A waveguide of width 5 with one bulge

x | 0 | 6 | 9 | 13 | 19 | 22
ceiling | 5 | 9 | 7 | 6 | 2 | 4
floor | 0 | 1 | −1 | 0 | −2 | −1

Two hard walls run straight between these heights, and level beyond them. Bound the eigenvalues λₙ of −∇² below the continuum.

Bounds are rounded outwards (lower ones down, upper ones up), and all levels with the potential V are rounded down. Gaps and percentages come from the printed numbers.

The continuum's edge is π²/25 = 0.3947842. A cross-section of width w costs at least V = π²/w², so the lowest level of −f″ + Vf is a lower bound. Trial states f(x) times the local transverse ground state instead see W = V + (π²(a² + ab + b²)/3 + (a − b)²/4)/w², where a and b are the floor's and ceiling's slopes. So every level of −f″ + Wf is an upper bound (Born–Huang).

x | w | a, b | Ww²
0 to 6 | 5 to 8 | 1/6, 2/3 | 43π²/36 + 1/16 = 11.85
6 to 9 | 8 | −2/3, −2/3 | 13π²/9 = 14.26
9 to 13 | 8 to 6 | 1/4, −1/4 | 49π²/48 + 1/16 = 10.14
13 to 19 | 6 to 4 | −1/3, −2/3 | 34π²/27 + 1/36 = 12.46
19 to 22 | 4 to 5 | 1/3, 2/3 | 34π²/27 + 1/36 = 12.46

At the energy edge − κ², the solution that decays on the left starts with f′/f = κ. By Sturm, a level lies lower exactly if f has a node or ends with f′/f < −κ. In unit steps, integrate with each step's least V at κ = 0.44, and with its largest W at κ = 0.35. The integration carries unrounded values.

to x | w there | least V | f′/f | largest W | f′/f
1 | 11/2 | 0.326 | 0.394 | 0.474 | 0.406
2 | 6 | 0.274 | 0.336 | 0.392 | 0.375
3 | 13/2 | 0.234 | 0.276 | 0.329 | 0.315
4 | 7 | 0.201 | 0.217 | 0.281 | 0.246
5 | 15/2 | 0.175 | 0.156 | 0.242 | 0.172
6 | 8 | 0.154 | 0.094 | 0.211 | 0.093
7 | 8 | 0.154 | 0.042 | 0.223 | 0.039
8 | 8 | 0.154 | −0.005 | 0.223 | −0.011
9 | 8 | 0.154 | −0.053 | 0.223 | −0.062
10 | 15/2 | 0.154 | −0.107 | 0.180 | −0.168
11 | 7 | 0.175 | −0.149 | 0.207 | −0.283
12 | 13/2 | 0.201 | −0.175 | 0.240 | −0.443
13 | 6 | 0.234 | −0.172 | 0.282 | −0.775
14 | 17/3 | 0.274 | −0.122 | 0.388 | −2.621
15 | 16/3 | 0.307 | −0.022 | 0.438 | node
16 | 5 | 0.347 | 0.120 | 0.498 | –
17 | 14/3 | 0.395 | 0.271 | 0.572 | –
18 | 13/3 | 0.453 | 0.403 | 0.663 | –
19 | 4 | 0.526 | 0.510 | 0.779 | –
20 | 13/3 | 0.526 | 0.550 | 0.779 | –
21 | 14/3 | 0.453 | 0.519 | 0.663 | –
22 | 5 | 0.395 | 0.471 | 0.572 | –

The first ends above −0.44 with no node, so no level is below 0.2011. The second has a node, so λ₁ ≤ 0.2723. These and finer steps give these levels, where with V only the first is a bound:

step | levels with V | with W
1 | 0.2059, 0.3199 | 0.2659, 0.38883
1/4 | 0.2115, 0.3314 | 0.2577, 0.3759
1/32 | 0.2133, 0.3349 | 0.2555, 0.3721

Cutting off a lead 1.5 widths down with a Robin wall of coefficient κ leaves a tail that costs at least its threshold minus κ². So λₙ is at least the smaller of that and the cut region's n-th level, which finite elements bound by Lehmann–Goerisch. The same functions, with tails that decay at the rate κ, give upper bounds. Binding is the edge minus the upper bound.

n | κ | lower | upper | binding/edge | gap/binding
1 | 0.396 | 0.237928 | 0.237929 | 39.7% | 0.00064%
2 | 0.1906 | 0.358427 | 0.358429 | 9.21% | 0.0055%

Neumann cuts at x = 0 and 22 leave level 3 at or above 0.4745, so exactly two levels lie below the edge. Of the binding energies of the first two, in steps of 1/32, V gives 116% and 165%, and W gives 89% and 62%.